Two protons and four neutrons in the 0f7/2 shell with a schematic force: bounds on the lowest I = 12, T = 1 level

Two protons and four neutrons occupy one j = 7/2 orbit, a finite basis of 16 states. In MeV,
H = 3 n₀ + 2 n₁ + 2 n₂ + 3 n₃ − 3 n₅ + n₆ + 3 n₇,
where n_J counts the pairs of angular momentum J = 0, …, 7 (isospin 1 for even J, 0 for odd). Bound E, the lowest of the three levels with total spin I = 12 and isospin T = 1.

Bounds are rounded outwards (lower ones down, upper ones up), and the certificate's collected terms down. Gaps and percentages come from the printed numbers.

⟨H⟩ depends only on the mean n_J ≥ 0, so minimizing it under any conditions that every state obeys bounds E from below. There are 6·5/2 = 15 pairs, so E ≥ 15·(−3) = −45. Written as a sum over pairs, T² fixes Y = n₀ + n₂ + n₄ + n₆ at T(T + 1)/2 + 3·6·4/8 = 10. Likewise I² fixes X = 2 n₁ + 6 n₂ + 12 n₃ + 20 n₄ + 30 n₅ + 42 n₆ + 56 n₇ at I(I + 1) + 6·4·j(j + 1) = 156 + 378 = 534. These sum rules give −6.64, at n₄ = 18/11, n₅ = 5 and n₆ = 92/11.

The square of the rank-k multipole operator (k = 2, …, 7) can't be negative. Recoupled into pairs, it is G_k = 6 + 2 Σ R_k(J) n_J ≥ 0, with R_k(J) = −8(−1)^J{7/2 7/2 J; 7/2 7/2 k} (a 6j symbol). The isovector one (k ≥ 1) is G′_k = 18 + 2 (Σ_(J even) − 3 Σ_(J odd)) R_k(J) n_J ≥ 0. The SO(5) quasi-spin Casimir gives n₀ = [(6 − v)(16 − v)/4 + t(t + 1) − 2]/8 at seniority v and reduced isospin t. State counting allows (v, t) = (4, 0) and (6, 1), with n₀ = 1/2 and 0, so n₀ ≤ 1/2.

Of these 14 inequalities the minimum violates three. Each step imposes the violated one that raises the bound most. Bounds come from the unrounded minima.
1. G₂ = 6 + (210 n₀ + 170 n₁ + 98 n₂ + 10 n₃ − 70 n₄ − 110 n₅ − 70 n₆ + 98 n₇)/105 is −5.90 there. Imposing G₂ ≥ 0 gives E ≥ 3.92, at n₀ ≈ 1.47, n₅ ≈ 4.00, n₆ ≈ 8.53 and n₇ ≈ 0.997. In its place, G₃ (which was −1.3) would give −4.29 and G′₄ (which was −0.59) would give −5.78.
2. G₃ = 6 − (462 n₀ + 286 n₁ + 22 n₂ − 186 n₃ − 202 n₄ + 6 n₅ + 238 n₆ − 98 n₇)/231 is −5.41 there. Imposing G₃ ≥ 0 gives E ≥ 5.61, at n₀ ≈ 0.817, n₄ ≈ 2.30, n₅ ≈ 3.12, n₆ ≈ 6.88 and n₇ ≈ 1.88. In its place, n₀ ≤ 1/2 would give 4.78.
3. Imposing n₀ ≤ 1/2 gives E ≥ 5.68, at n₀ = 1/2, n₂ ≈ 0.599, n₄ ≈ 1.86, n₅ ≈ 3.18, n₆ ≈ 7.04 and n₇ ≈ 1.82.
Now all 14 hold. For a certificate, subtract the conditions with rounded multipliers, collect terms, and give all 15 pairs the lowest coefficient:
H ≥ H − 2.04 G₂ − 0.288 G₃ − 0.206 (1/2 − n₀) − 2.67 (Y − 10) − 0.0704 (X − 534)
≥ 50.2226 − 2.9680 n₀ − 1.0871 n₁ − 2.9690 n₂ + 1.7290 n₃ − 2.9699 n₄ − 2.9674 n₅ − 2.9701 n₆ − 2.9686 n₇
≥ 50.2226 − 15·2.9701 ≥ 5.67. The unrounded certificate, which isn't printed, proves the stronger 5.68.
Leaving out one group at a time, the linear program falls to −4.29 without the even-rank G_k, to 4.78 without the odd-rank G_k and to 5.61 without seniority, and can spare the G′_k.

Trial states in this sector bound E from above. One of greatest G₂, with n_J ≈ 0.40, 0.23, 1.14, 0.37, 2.35, 1.07, 6.11, 3.33, gives E ≤ 17.96. The best I = 12, T = 1 vector in 5 determinants (7 ms), with n_J ≈ 0.15, 0.03, 0.64, 0.45, 3.18, 1.76, 6.03, 2.77, gives E ≤ 12.19. The best vector's excess of 6.52 MeV over 5.67 comes from the certificate's terms (multiplier times value in the unrounded state), led by 2.04·1.58 for G₂ (49%), 4.6991·0.447 for n₃ (32%) and 0.288·3.67 for G₃ (16%).

For O of the form a†a†a† (T1) or a†a†a (T2), the three-body terms of O†O + OO† ≥ 0 cancel, which leaves 37 matrix conditions on the n_J, of size ≤ 8. Step 3 violates nine, above all T2 at rank 1/2 and isospin 1/2. That one implies −67 n₀ − 99 n₁ + 6 n₂ + 193 n₃ + 108 n₄ − 29 n₅ − 56 n₆ + 45 n₇ ≥ 0, where step 3 has −234, and this cut alone gives 6.37. With all 37, a minimum (uncertified) has n_J ≈ 0.12, 0.00, 0.97, 0.12, 2.83, 2.26, 6.08, 2.62.
conditions | E ≥ | gap | time
sum rules | −6.64 | 314% | <1 ms
linear program | 5.68 | 109% | 2 ms
+ T1 | 5.87 | 105% | 30 ms
+ T2 | 9.80 | 40% | 60 ms
Gaps to the upper bound are shares of the 6 MeV spread of the pair energies. So 9.80 ≤ E ≤ 12.19 MeV, with the lower bound from the T2 row, whose own certificate isn't printed.

Adding ⟨H⟩ ≤ 12.19 and extremizing each n_J encloses its mean in the true lowest state.
J | linear program | + T1, T2
0 | 0.00 to 0.50 | 0.00 to 0.50
1 | 0.00 to 1.30 | 0.00 to 0.71
2 | 0.00 to 2.53 | 0.14 to 1.51
3 | 0.00 to 1.39 | 0.00 to 0.83
4 | 0.49 to 5.90 | 2.03 to 4.48
5 | 1.13 to 3.27 | 1.43 to 2.27
6 | 4.10 to 8.21 | 5.10 to 7.04
7 | 1.52 to 3.75 | 2.23 to 3.23